Three charges in a plane, odd under reflection: finding a lower bound with a short, complete proof

Particles 1 and 2 move in the xy plane with masses 1 and 2 and charges −1 and −1, around a fixed particle 3 of charge 2. The distances of 1 and 2 from 3 are a and b, and from each other u. Throughout, ∇² stands for Σ∇ᵢ²/mᵢ and ∇f·∇g for Σ∇ᵢf·∇ᵢg/mᵢ, summed over the moving particles. E is the lowest level with orbital angular momentum 0 whose spatial wave function is odd under y → −y. In units with ħ = 1, in which the Coulomb energy of unit charges at unit distance is 1,
  H = −∇²/2 + V, with V = −2/a − 2/b + 1/u.
A large variational calculation gives E ≈ −2.04508 (computed), and the continuum for this symmetry starts at −16/9 (the symmetry rules out s orbitals). The task is to prove a lower bound without a basis set.

The configurations are |a − b| ≤ u ≤ a + b. The cosines of the triangle's angles at 1, 2 and 3 are c₁ = (a² + u² − b²)/(2au), c₂ = (b² + u² − a²)/(2bu) and c = (a² + b² − u²)/(2ab). The Cartesian coordinates x₁, y₁, x₂, y₂ are measured from 3. The lowest state is unique and has no nodes beyond those that its symmetry forces, so it is χ times a function of a, b and u, where χ = x₁y₂ − y₁x₂. As ∇²χ = 0, ∇²(χf) = χΔf, where Δf = ∇²f + 2∇χ·∇f/χ. Then
  |∇a|² = 1, |∇b|² = 1/2, |∇u|² = 3/2, ∇a·∇b = 0, ∇a·∇u = c₁, ∇b·∇u = c₂/2, Δa = 3/a, Δb = 3/(2b), Δu = 9/(2u).

The local energy of φ = χ exp(−S) is
  W = Hφ/φ = V + ΔS/2 − |∇S|²/2.
For any state ψ of this form, integration by parts gives ⟨ψ|H − W|ψ⟩ = ∫|∇ψ − ψ∇φ/φ|²/2 ≥ 0, so E ≥ inf W (Barta's inequality). Here S must be finite inside the region. It may have cusps, but no kink across a surface, which would add a delta function to W. To be checked by hand, the proof must be short, so allow at most 60 terms in the numerator of W minus a constant, as one fraction in a, b and u. Limits are for ε → 0⁺. Proved bounds are rounded outwards.

A beam search adds simple terms to S one at a time, within that limit, with constants sized from the variational calculation. At each step it keeps up to three forms of S, judged by their gap to the computed E and the length of the numerator, and in all it tries about 110. The steps below retrace the start of the winning form, and show in hindsight that all but the last fall short of the final bound. Each new term is compared with others that are picked afterwards, from those that do clearly worse, or from the best few of those that are too long for the search.

Start with S = αa + βb, for which
  W = (3α − 4)/(2a) + (3β − 8)/(4b) + 1/u − α²/2 − β²/4.
A search over simple configurations finds a few that bound inf W from above.
  At a = 1/ε, b = ε, u = 1/ε + ε (particle 2 at 3, particle 1 far away, in line on opposite sides of 3), εW tends to C₁ = 3β/4 − 2, which must not be negative.
  At a = ε, b = 1/ε + ε, u = 1/ε (particle 1 at 3, particle 2 far away, in line on the same side of 3), εW tends to C₂ = 3α/2 − 2, which must not be negative.
  At a = 1/ε, b = 2/ε, u = 1/ε (both far away, in line on the same side of 3), W tends to W₁ = −α²/2 − β²/4.
So inf W ≤ W₁ + 2C₁ + C₂ = −α²/2 − β²/4 + 3α/2 + 3β/2 − 6 = −21/8 − (2α − 3)²/8 − (β − 3)²/4. Whatever the coefficients, that is at most −2.62.

Some candidates for a term γf, with all the coefficients optimized (computed):
  f | terms in the numerator | best γ | inf W
  (a − b)²/(2 + a + b)² | 70 | no gain (meaning under about 1% of what is left to gain)
  ab/(a + b) | 16 | 0.30 | −2.36
  ab/(2 + a + b)² | 70 | no gain
The winning form has f = ab/(a + b), for which Δf = 3a/(2b(a + b)) + 3b/(a(a + b)) − 5a/(2(a + b)²) − 5b/(a + b)² + 3ab/(a + b)³, so that S = αa + βb + γab/(a + b).
The winning form has one more term, ln(5 + a + b), which raises inf W to about −2.22 (computed). But no short proof is found beyond this step, so stop here.
This step's optimum has α ≈ 1.08, β ≈ 2.36 and γ ≈ 0.302. To leave room to round the coefficients, aim for E ≥ −2.4.

Round the coefficients to fractions one at a time, optimizing the rest again. Repeat with larger denominators, and keep the shortest proof found. With S = 11a/10 + 71b/30 + 3ab/(10(a + b)),
  ∂S/∂a = 11/10 + 3b/(10(a + b)) − 3ab/(10(a + b)²) = (11a² + 22ab + 14b²)/(10(a + b)²)
  ∂S/∂b = 71/30 + 3a/(10(a + b)) − 3ab/(10(a + b)²) = (80a² + 142ab + 71b²)/(30(a + b)²)
  ∂S/∂u = 0
  ΔS = 33/(10a) + 71/(20b) + 9a/(20b(a + b)) + 9b/(10a(a + b)) − 3a/(4(a + b)²) − 3b/(2(a + b)²) + 9ab/(10(a + b)³)
Multiply W + 2.4 by D = 3600abu(a + b)⁴, which is positive, one part at a time:
  D(V + 2.4) = 3600a⁵b − 7200a⁵u + 14400a⁴b² − 36000a⁴bu + 21600a³b³ − 72000a³b²u + 14400a²b⁴ − 72000a²b³u + 3600ab⁵ − 36000ab⁴u − 7200b⁵u + 8640a⁵bu + 34560a⁴b²u + 51840a³b³u + 34560a²b⁴u + 8640ab⁵u
  DΔS/2 = 7200a⁵u + 32580a⁴bu + 62370a³b²u + 61740a²b³u + 32310ab⁴u + 7560b⁵u
  D|∇S|²/2 = 18abu(11a² + 22ab + 14b²)² + abu(80a² + 142ab + 71b²)²
    = 8578a⁵bu + 31432a⁴b²u + 45780a³b³u + 31252a²b⁴u + 8569ab⁵u
  N = D(W + 2.4) = 3600a⁵b + 14400a⁴b² − 3420a⁴bu + 21600a³b³ − 9630a³b²u + 14400a²b⁴ − 10260a²b³u + 3600ab⁵ − 3690ab⁴u + 360b⁵u + 62a⁵bu + 3128a⁴b²u + 6060a³b³u + 3308a²b⁴u + 71ab⁵u
Take out squares, and factors that can't be negative in any configuration:
  N = 10b³u(4a − 5b)² + 10ab(342a³ + 963a²b + 1042ab² + 329b³)(a + b − u) + 180a⁵b + 1350a⁴b² + 1550a³b³ + 690a²b⁴ + 310ab⁵ + 110b⁵u + 62a⁵bu + 3128a⁴b²u + 6060a³b³u + 3308a²b⁴u + 71ab⁵u
In the final forms, every term is a product of squares and of factors that are nonnegative in the allowed ranges, so W ≥ −2.4 everywhere, and E ≥ −2.4.